The best shape of cluster for the t–J model on the Lieb lattice at n = 1/3

Spin-½ electrons move on an infinite two-dimensional lattice with sites A, B and C in each cell, and the operators c are projected so that no site is doubly occupied. Each cell's bonds, with the far end's cell offset in brackets, are A–B, A–C, B–A(1,0), C–A(0,1). Coordination numbers are 4 for A, and 2 for B and C.

  H = Σ_bonds [−t T_ij + J(S_i·S_j − (1/4) n_i n_j)],

with T_ij = Σ_σ (c†_iσ c_jσ + h.c.), n_i = n_i↑ + n_i↓ and S_i the spin at i. Here t = 1 and J = 0.2. There are n = 1/3 electrons per site, or 1 per cell, and e is the ground-state energy per site.

Which of these clusters of eight sites gives the highest lower bound on e? Sites are named by position, so B10 is site B of cell (1,0).
  (a) A01 B01 C01 A10 C10 A11 C11 A12
  (b) A01 B01 C01 A02 B02 C10 A11 A12
  (c) A01 B01 C01 A02 C10 A11 B11 C11
  (d) A01 B01 C01 A02 C10 A11 C11 A12
  (e) A01 B01 C01 C10 A11 B11 C11 A12
  (f) A01 B01 C01 A02 B02 C10 A11 C11
  (g) A00 B00 C00 A01 B01 C01 C10 A11
  (h) B01 B02 C10 A11 B11 C11 A12 B12
  (i) A00 B00 C00 A01 B01 A10 C10 A11

Bounds are rounded outwards (lower ones down, upper ones up). Gaps come from the printed numbers.

Averaging a ground state over the lattice's symmetries keeps its energy and gives equivalent terms equal means. The equivalent sites are B ~ C. So if a cluster operator h has the same total coefficient, for each type of term, as one cell of H − μ Σ n_i, then 3e − μ = ⟨h⟩, which is at least the lowest level λ of h over all sectors of particle number and Sᶻ. Each bound has its own best μ, and a cluster's means refer to a mixture of the lowest states of h with the right density. A cell has four bonds, so with the sites numbered as listed, equal weights are:
cluster | bonds | shape | weight of a bond | of a site (A, B)
(a) | 12 13 26 45 56 67 78 | tree | 4/7 | 1/4, 1/2
(b) | 12 13 27 34 45 58 67 | path | 4/7 | 1/4, 1/2
(c) | 12 13 26 34 56 67 68 | tree | 4/7 | 1/3, 2/5
(d) | 12 13 26 34 56 67 78 | tree | 4/7 | 1/4, 1/2
(e) | 12 13 25 45 56 57 78 | tree | 4/7 | 1/3, 2/5
(f) | 12 13 27 34 45 67 78 | tree | 4/7 | 1/3, 2/5
(g) | 12 13 34 45 46 58 78 | tree | 4/7 | 1/3, 2/5
(h) | 14 27 34 45 46 67 78 | tree | 4/7 | 1/2, 1/3
(i) | 12 13 26 34 45 58 67 78 | 8-ring | 1/2 | 1/4, 1/2

Upper bounds come from trial states. Uncorrelated sites, filled at random, have energy −1/135. A Fermi sea with one fixed spin direction on each site (a net spin of 0.17 per site) gives e ≤ −0.6387. Separate strips holding 15/16 of the bonds, in matrix-product states of bond dimension 120, give e ≤ −0.6290. A gap is the distance from a lower bound to −0.6387, relative to the energy −1/135 + 0.6387 ≈ 0.6313 gained over the uncorrelated sites.

Each bound is at its best μ. N lists the particle numbers in one optimal mixture, with uncertified probabilities.
cluster | equal weights | optimized weights | gap | N | seconds
(a) | −0.7986 | −0.7477 | 17% | 2 (0.11), 3 (0.89) | 0.5
(b) | −0.8069 | −0.7758 | 22% | 2 (0.13), 3 (0.87) | 0.7
(c) | −0.7903 | −0.7383 | 16% | 2 (0.29), 3 (0.70), 5 (0.01) | 0.7
(d) | −0.7954 | −0.7568 | 19% | 2 (0.11), 3 (0.89) | 0.8
(e) | −0.7924 | −0.7275 | 14% | 2 (0.310), 3 (0.656), 4 (0.032), others (0.002) | 0.8
(f) | −0.8024 | −0.7641 | 20% | 2 (0.28), 3 (0.72) | 0.9
(g) | −0.8014 | −0.7554 | 18% | 2 (0.28), 3 (0.72) | 0.6
(h) | −0.7616 | −0.7320 | 15% | 2 (0.467), 3 (0.526), 4 (0.007) | 0.6
(i) | −0.7635 | −0.7635 | 20% | 2 (0.10), 3 (0.90) | 0.2

Cluster (e) is best after optimization, while with equal weights (h) is best. More bonds do not settle it: (i) has 8, against 7 in (e). Reweighting helps (e) most, by 0.0649.

The weights of (b), at μ = −1.44, round to
  h = −0.77 T_12 − 0.96 T_13 − 0.51 T_27 − 0.88 T_34 − 0.52 T_45 − 0.24 T_58 − 0.12 T_67 + 0.13 S_1·S_2 + 0.13 S_1·S_3 + 0.13 S_2·S_7 + 0.13 S_3·S_4 + 0.12 S_4·S_5 + 0.1 S_5·S_8 + 0.06 S_6·S_7 − 0.05 n_1 n_2 − 0.08 n_1 n_3 − 0.06 n_3 n_4 − 0.02 n_4 n_5 + 0.01 n_5 n_8 + 0.61 n_1 + 0.49 n_4 + 0.23 n_7 + 0.11 n_8 + 0.92 n_2 + 1.32 n_3 + 0.55 n_5 + 0.09 n_6.
With 0, 1, 2, … electrons the lowest levels are about 0.00, −0.66, −0.886, −0.887, −0.80, −0.53, 0.23, 1.56, 3.75. The proved minimum gives e ≥ [−0.8875 − 1.44]/3 ≥ −0.7759. A separate certificate, not shown, has less rounded coefficients, and its own minimum over all particle numbers gives −0.7758.

The weights of (h), at μ = −0.86, round to
  h = −1.49(T_14 + T_34 + T_45)/3 − 0.41(T_27 + T_78)/2 − 1.21 T_46 − 0.89 T_67 − 1.18(S_1·S_4 + S_3·S_4 + S_4·S_5)/3 + 0.52(S_2·S_7 + S_7·S_8)/2 + 0.59 S_4·S_6 + 0.87 S_6·S_7 + 0.03(n_1 n_4 + n_3 n_4 + n_4 n_5)/3 + 0.26(n_2 n_7 + n_7 n_8)/2 − 0.21 n_4 n_6 − 0.28 n_6 n_7 + 0.42 n_4 + 0.44 n_7 + 0.03(n_1 + n_3 + n_5)/3 + 0.09(n_2 + n_8)/2 + 1.6 n_6.
The levels are about 0.00, −1.02, −1.336, −1.335, −1.336, −1.319, −1.09, −0.50, 1.24. The proved minimum gives e ≥ [−1.3363 − 0.86]/3 = −0.7321. A separate certificate with less rounded coefficients gives −0.7320.

For (e), at μ = −0.92, h is the sum over rows of the coefficient times the average of the operators.
operators | equal share | mean at equal shares (uncertified) | optimized coefficient, rounded
T_ij, total −4:
  T_12 | 1/7 | 0.63 | −0.54
  T_13 | 1/7 | 0.71 | −0.13
  T_25 | 1/7 | 0.47 | −1.09
  T_45, T_56 | 2/7 | 0.55 | −0.91
  T_57 | 1/7 | 0.48 | −0.95
  T_78 | 1/7 | 0.71 | −0.38
S_i·S_j, total 0.8:
  S_1·S_2 | 1/7 | −0.02 | 0.71
  S_1·S_3 | 1/7 | −0.002 | 0.31
  S_2·S_5 | 1/7 | −0.04 | 0.27
  S_4·S_5, S_5·S_6 | 2/7 | −0.02 | −0.94
  S_5·S_7 | 1/7 | −0.12 | −0.04
  S_7·S_8 | 1/7 | −0.02 | 0.49
n_i n_j, total −0.2:
  n_1 n_2 | 1/7 | 0.06 | −0.09
  n_1 n_3 | 1/7 | 0.01 | −0.02
  n_2 n_5 | 1/7 | 0.11 | −0.25
  n_4 n_5, n_5 n_6 | 2/7 | 0.03 | 0.47
  n_5 n_7 | 1/7 | 0.16 | −0.25
  n_7 n_8 | 1/7 | 0.02 | −0.06
n_i on A, total 0.92:
  n_1 | 1/3 | 0.51 | 0.29
  n_5 | 1/3 | 0.51 | 0.48
  n_8 | 1/3 | 0.36 | 0.15
n_i on B and C, total 1.84:
  n_2 | 1/5 | 0.31 | 1.13
  n_3 | 1/5 | 0.26 | 0.12
  n_4, n_6 | 2/5 | 0.19 | −0.24
  n_7 | 1/5 | 0.41 | 0.83
The levels are about 0.00, −1.07, −1.263, −1.262, −1.263, −1.256, −1.06, −0.41, 1.34. The proved minimum gives e ≥ [−1.2635 − 0.92]/3 ≥ −0.7279. A separate certificate with less rounded coefficients gives −0.7275. Equal weights let ⟨T_78⟩ exceed ⟨T_25⟩ by 0.24, and the optimum brings both to about 0.54.

The gap 0.0888 of (e) splits among the terms of H by the difference of their uncertified means:
term | coefficient per site | mean in the bound | in the best trial state | part of the gap
T_ij | −4/3 | 0.5356 | 0.4790 | 0.075
S_i·S_j | 4/15 | −0.0340 | 0.0169 | 0.014
n_i n_j | −1/15 | 0.0643 | 0.0676 | −0.0002

Two shapes can share H, each adding its own λ. Pairing (e) with (i) gives −0.7272, and pairing it with (a), (b), (c), (d), (f), (g) or (h) gains nothing at this precision.

Result: −0.7272 ≤ e ≤ −0.6387, a gap of 14%. The lower bound comes from pairing (e) with (i), by a separate certificate that is not shown.

With J set to zero, the optimized bounds become (a) −0.7408, (b) −0.7672, (c) −0.7355, (d) −0.7498, (e) −0.7233, (f) −0.7573, (g) −0.7467, (h) −0.7246 and (i) −0.7633, so the lead is unchanged.